Spectral gap of a quantum graph with nine vertices and 17 wires

The wires are CH, GI of length 1; BC, BE, CG, EG, EH, EI, HI of length 2; AB, AD, AG, CF, DE, DF, FG, FH of length 3. The Hamiltonian is −d²/dx², with ψ continuous and outgoing slopes that add up to zero at each vertex, so λ₁ = 0. Bound the gap λ₂. Does deleting a wire raise it or lower it?

Bounds are rounded outwards (lower ones down, upper ones up). Percentages and ratios come from the printed bounds.

No single cut disconnects the graph, so rearrangement compares it with a ring of the same length 40: λ₂ ≥ π²/400 ≥ 0.0246.

From above, take ψ linear on each wire, with A = 10, B = 2, C = −4, D = 7, E = −1, F = −4, G = −2, H = −5, I = −3.

wire | ℓ | ∫ψ′² | ∫ψ | ∫ψ²
AB | 3 | 64/3 | 18 | 124
AD | 3 | 3 | 51/2 | 219
AG | 3 | 48 | 12 | 84
BC | 2 | 18 | −2 | 8
BE | 2 | 9/2 | 1 | 2
CF | 3 | 0 | −12 | 48
CG | 2 | 2 | −6 | 56/3
CH | 1 | 1 | −9/2 | 61/3
DE | 3 | 64/3 | 9 | 43
DF | 3 | 121/3 | 9/2 | 37
EG | 2 | 1/2 | −3 | 14/3
EH | 2 | 8 | −6 | 62/3
EI | 2 | 2 | −4 | 26/3
FG | 3 | 4/3 | −9 | 28
FH | 3 | 1/3 | −27/2 | 61
GI | 1 | 1 | −5/2 | 19/3
HI | 2 | 2 | −8 | 98/3
all | 40 | 524/3 | −1/2 | 766

With its mean removed, λ₂ ≤ (524/3)/(766 − (−1/2)²/40) = 83840/367677 ≤ 0.2281.

On all such functions, ∫ψ′² − 0.21∫ψ² has the diagonal (0.37, 0.8433, 1.773, 0.37, 1.563, 0.4933, 1.897, 1.773, 1.65) and the off-diagonals −1.035 for ℓ = 1, −0.57 for ℓ = 2 and −0.4383 for ℓ = 3. Of its pivots 0.370, 0.324, 0.771, −2.06, 2.38, 0.533, 2.30, 0.808, 0.655, one is negative, so these functions' gap exceeds 0.21. The rest of a general ψ vanishes at the vertices, adds its energy without a cross term, and costs at least π²/9. By Cauchy–Schwarz, 1/λ₂ ≤ 1/0.21 + 9/π², so λ₂ ≥ 0.1762. Dividing the wires into equal elements, the same two arguments give:

length | nodes | lower | upper | width/upper | time
1 | 32 | 0.1986 | 0.2027 | 2.0% | 3 ms
1/2 | 72 | 0.1991 | 0.2002 | 0.55% | 4 ms
1/4 | 152 | 0.19931 | 0.19958 | 0.14% | 20 ms
1/8 | 312 | 0.199353 | 0.199417 | 0.032% | 0.1 s

On a wire of length ℓ, a solution of energy k² is fixed by its end values, which allows an exact count. The number of levels below k² is Σ⌊kℓ/π⌋ plus the number of negative Gaussian pivots of the vertex matrix with diagonal Σ cot kℓ and off-diagonals −1/sin kℓ.

Here every kℓ is below π, so only the pivots count.

k | pivots, A to I | count
0.4465 | 0.707, 0.352, −0.752, 32.4, 4.64, 0.877, 4.74, 1.00, 0.00048 | 1
0.44651 | 0.706, 0.351, −0.755, 32.3, 4.64, 0.877, 4.74, 0.999, −0.0015 | 2

The count alone gives 0.1993622 ≤ λ₂ ≤ 0.1993712, and its lower bound is 8.1 times the first one.

Deleting a wire removes both a connection and some length. The same count is repeated for each wire.

deleted | trial ψ at its vertices | new λ₂ ≥ | new λ₂ ≤ | change of midpoint
AG | 10, −2 | 0.15136 | 0.15137 | −24%
DF | 7, −4 | 0.14298 | 0.14299 | −28%
AB | 10, 2 | 0.17164 | 0.17165 | −14%
DE | 7, −1 | 0.16204 | 0.16205 | −19%
BC | 2, −4 | 0.15892 | 0.15893 | −20%
EH | −1, −5 | 0.18766 | 0.18767 | −5.9%
AD | 10, 7 | 0.16989 | 0.16990 | −15%
BE | 2, −1 | 0.18324 | 0.18325 | −8.1%
CG | −4, −2 | 0.19849 | 0.19850 | −0.44%
EI | −1, −3 | 0.19648 | 0.19649 | −1.4%
FG | −4, −2 | 0.20126 | 0.20127 | +0.95%
HI | −5, −3 | 0.20150 | 0.20151 | +1.1%
CH | −4, −5 | 0.19845 | 0.19846 | −0.46%
EG | −1, −2 | 0.19909 | 0.19910 | −0.14%
FH | −4, −5 | 0.20637 | 0.20638 | +3.5%
GI | −2, −3 | 0.19370 | 0.19371 | −2.8%
CF | −4, −4 | 0.20824 | 0.20825 | +4.5%

Among these, the largest rise is 4.5%, for CF, and the largest fall is 28%, for DF.